Testing second-order perturbation theory for a cosine potential between two walls

(a) A particle on 0 < θ < π, with ψ = 0 at both ends, has H = −d²/dθ² + V with V = −4 cos θ + 2 cos 3θ (ħ²/2m = 1). E₀ is its lowest energy. Let C be the energy through second order in P = V. First order is too high and the second-order term is negative, which suggests E₀ ≥ C. Prove or refute this.
(b) As in (a), with V = −6 cos θ + 2 cos 3θ.

Bounds are rounded outwards (lower ones down, upper ones up), and in the proof C is rounded towards E₀. Gaps and percentages come from the rounded numbers as printed.

(a) Writing ψ = f(θ) sin θ turns H into −∇² + V on f, where ∇²f = f″ + 2f′ cot θ, with weight sin²θ, and V gains the constant 1. With c = cos θ ∈ [−1, 1] and the constant 1 included, V = 8c³ − 10c + 1.

Without P = 8c³ − 10c the state is φ = 1, at energy 1. Averaging over the normalized measure, ⟨cⁿ⁺²⟩/⟨cⁿ⟩ = (n + 1)/(n + 4) and odd moments vanish, so ⟨c²⟩ = 1/4, ⟨c⁴⟩ = 1/8 and ⟨c⁶⟩ = 5/64. Then the first order is ⟨8c³ − 10c⟩ = 0. The correction gφ solves −∇²g = 10c − 8c³, and matching powers gives g = 34c/15 − 8c³/15. The second order is
  ⟨gP⟩ = ⟨−64c⁶/15 + 352c⁴/15 − 68c²/3⟩ = −1/3 + 44/15 − 17/3 = −46/15
so C = 1 − 46/15 = −31/15 < −2.066.

For real W(θ), integrating ‖f′ + Wf‖² by parts gives H = A†A + U, with A = d/dθ + W and U = V + div W − W², where div W = W′ + 2W cot θ. As A†A ≥ 0, E₀ ≥ inf U, and a number lies under U if the difference can be written with no negative term. With W = (bc² + a) sin θ, U = b²c⁶ + (2ab − b²)c⁴ + (5b + 8)c³ + (a² − 2ab)c² + (3a − 2b − 10)c + 1 − a², and inf U is largest near a = 1.30 and b = −1.38. For W = (4/3 − 4c²/3) sin θ,
  div W = 20c/3 − 20c³/3 and W² = −16c⁶/9 + 16c⁴/3 − 16c²/3 + 16/9
  U = 16c⁶/9 − 16c⁴/3 + 4c³/3 + 16c²/3 − 10c/3 − 7/9
  U + 11/8 = (c − 1/3)²[(1 − c)[(c + 1)(1 − c)(16c/9 + 80/27) + 188/243] + 596/729] + (4787/52488 − 58c/729) ≥ 0
so E₀ ≥ −11/8 = −1.375. That exceeds C, so the claim is true here.

Upper bound. The mean energy of any trial state is at least E₀. Take f = 1 + c, so that f′ = −sin θ. Averaging over the normalized measure, ⟨cⁿ⁺²⟩/⟨cⁿ⟩ = (n + 1)/(n + 4) and odd moments vanish, so ⟨c²⟩ = 1/4 and ⟨c⁴⟩ = 1/8. Then
  norm = ⟨c² + 2c + 1⟩ = 1/4 + 1 = 5/4
  kinetic = ⟨−c² + 1⟩ = −1/4 + 1 = 3/4
  potential = ⟨8c⁵ + 16c⁴ − 2c³ − 19c² − 8c + 1⟩ = 2 − 19/4 + 1 = −7/4
and E₀ ≤ (3/4 − 7/4)/(5/4) = −4/5 = −0.8.

A more flexible state does better. Take f = 1 + 3c/2 + c²/2, so that f′ = (−c − 3/2) sin θ. With ⟨c⁶⟩ = 5/64 as well,
  norm = ⟨c⁴/4 + 3c³/2 + 13c²/4 + 3c + 1⟩ = 1/32 + 13/16 + 1 = 59/32
  kinetic = ⟨−c⁴ − 3c³ − 5c²/4 + 3c + 9/4⟩ = −1/8 − 5/16 + 9/4 = 29/16
  potential = ⟨2c⁷ + 12c⁶ + 47c⁵/2 + 37c⁴/4 − 23c³ − 107c²/4 − 7c + 1⟩ = 15/16 + 37/32 − 107/16 + 1 = −115/32
and E₀ ≤ (29/16 − 115/32)/(59/32) = −57/59 < −0.966.

So −1.375 ≤ E₀ ≤ −0.966, a gap of 12% of the zero-point energy (3.30). Numerically (uncertified) E₀ ≈ −1.0081. On the same scale the lower bound misses it by 11%, and the upper bounds −0.800 and −0.966 by 6.3% and 1.3%. C ≈ −2.0667 lies below the numerical E₀ by 32% of that scale.

(b) With c = cos θ ∈ [−1, 1] and the constant 1 included, V = 8c³ − 12c + 1.

Without P = 8c³ − 12c the state is φ = 1, at energy 1. Averaging over the normalized measure, ⟨cⁿ⁺²⟩/⟨cⁿ⟩ = (n + 1)/(n + 4) and odd moments vanish, so ⟨c²⟩ = 1/4, ⟨c⁴⟩ = 1/8 and ⟨c⁶⟩ = 5/64. Then the first order is ⟨8c³ − 12c⟩ = 0. The correction gφ solves −∇²g = 12c − 8c³, and matching powers gives g = 44c/15 − 8c³/15. The second order is
  ⟨gP⟩ = ⟨−64c⁶/15 + 448c⁴/15 − 176c²/5⟩ = −1/3 + 56/15 − 44/5 = −27/5
so C = 1 − 27/5 = −22/5 = −4.4.

With W = a sin θ, U = 8c³ + a²c² + (3a − 12)c + 1 − a², and inf U is largest near a = 1.16. For W = sin θ,
  div W = 3c and W² = 1 − c²
  U = 8c³ + c² − 9c
  U + 27/8 = 8c³ + c² − 9c + 27/8 = (c − 7/12)²(8c + 28/3) + (c − 5/12)² + 11/432 ≥ 0
so E₀ ≥ −27/8 = −3.375. That exceeds C, so the claim is true here.

Upper bound. Take f = 1 + 3c/2, so that f′ = −(3/2) sin θ. Averaging over the normalized measure, ⟨cⁿ⁺²⟩/⟨cⁿ⟩ = (n + 1)/(n + 4) and odd moments vanish, so ⟨c²⟩ = 1/4 and ⟨c⁴⟩ = 1/8. Then
  norm = ⟨9c²/4 + 3c + 1⟩ = 9/16 + 1 = 25/16
  kinetic = ⟨−9c²/4 + 9/4⟩ = −9/16 + 9/4 = 27/16
  potential = ⟨18c⁵ + 24c⁴ − 19c³ − 135c²/4 − 9c + 1⟩ = 3 − 135/16 + 1 = −71/16
and E₀ ≤ (27/16 − 71/16)/(25/16) = −44/25 = −1.76.

A more flexible state does better. Take f = 1 + 2c + c², so that f′ = (−2c − 2) sin θ. With ⟨c⁶⟩ = 5/64 as well,
  norm = ⟨c⁴ + 4c³ + 6c² + 4c + 1⟩ = 1/8 + 3/2 + 1 = 21/8
  kinetic = ⟨−4c⁴ − 8c³ + 8c + 4⟩ = −1/2 + 4 = 7/2
  potential = ⟨8c⁷ + 32c⁶ + 36c⁵ − 15c⁴ − 60c³ − 42c² − 8c + 1⟩ = 5/2 − 15/8 − 21/2 + 1 = −71/8
and E₀ ≤ (7/2 − 71/8)/(21/8) = −43/21 < −2.047.

So −3.375 ≤ E₀ ≤ −2.047, a gap of 37% of the zero-point energy (3.58). Numerically (uncertified) E₀ ≈ −2.0762. On the same scale the lower bound misses it by 36%, and the upper bounds −1.760 and −2.047 by 8.8% and 0.82%. C = −4.4 lies below the numerical E₀ by 65% of that scale.